Onsager's bound for 48 line charges in an anisotropic harmonic trap

48 classical line charges (or point vortices) move in a plane: 40 of kind A (charge q = 1) and 8 of kind B (charge q = 2). A pair at distance r has the energy −qq′ ln r, and the trap gives each particle q(x² + 16y²)/2. Enclose the lowest energy E₀.

Bounds are rounded outwards (lower ones down, upper ones up). Gaps come from the printed bounds.

Onsager's idea is to smear each charge over a disc of radius a. By Newton's theorem that can only lower the repulsions, and it adds the self-energy q²(1/8 − ½ ln a). The result is a charged fluid, whose energy is convex in its density, so it can't lie below the fluid's equilibrium.

The fluid. A uniform ellipse with charge Q = 56 and semi-axes X, Y has the inner field 2Q(x/X, y/Y)/(X + Y). To cancel the trap it needs X(X + Y) = 112 and Y(X + Y) = 7. So (X + Y)² = 119, X = 10.267 and Y = 0.6417. Its energy is Q²[3/8 − ½ ln((X + Y)/2)] = 3136[3/8 − ¼ ln(119/4)] = −1483.9780.

Smearing also raises a particle's trap energy by (17/8)qa². The two costs are least at a² = (2/17)q, when the disc has the fluid's density, and then total q²(3/8 − ½ ln a). The table uses the unrounded a.
kind | a | cost each | cost in all
A | 0.343 | 0.910017 | 36.4007
B | 0.4851 | 2.946919 | 23.5754
Subtracting 59.9761 gives E₀ ≥ −1543.955.

The best of 300 numerical descents gives −1543.955 ≤ E₀ ≤ −1543.442. Smearing adds 2.118 to each of its second moments Σqx², which the table compares with the fluid's.
axis | fluid's edge | farthest particle | fluid's moment | crystal's | smeared crystal's
x | 10.27 | 9.65 | 1476 | 1473 | 1475
y | 0.64 | 0.39 | 5.765 | 3.697 | 5.815

Overlapping discs account for 8.2% of the gap (uncertified, from unrounded values): 52 AA pairs within 0.69, the closest at 0.56 (2.8%); 16 AB pairs within 0.83, the closest at 0.71 (3.5%) and 3 BB pairs within 0.97, the closest at 0.81 (1.9%). The rest is the smeared crystal's energy above the fluid's. Relative to Σq² = 72, the gap is 0.71%. Other shapes, each at its best size, do no better:
smearing | lower bound | gap
hollow rings | −1547.44 | 5.6%
Gaussian clouds | −1545.35 | 2.7%
discs of one radius, 0.389 | −1544.98 | 2.1%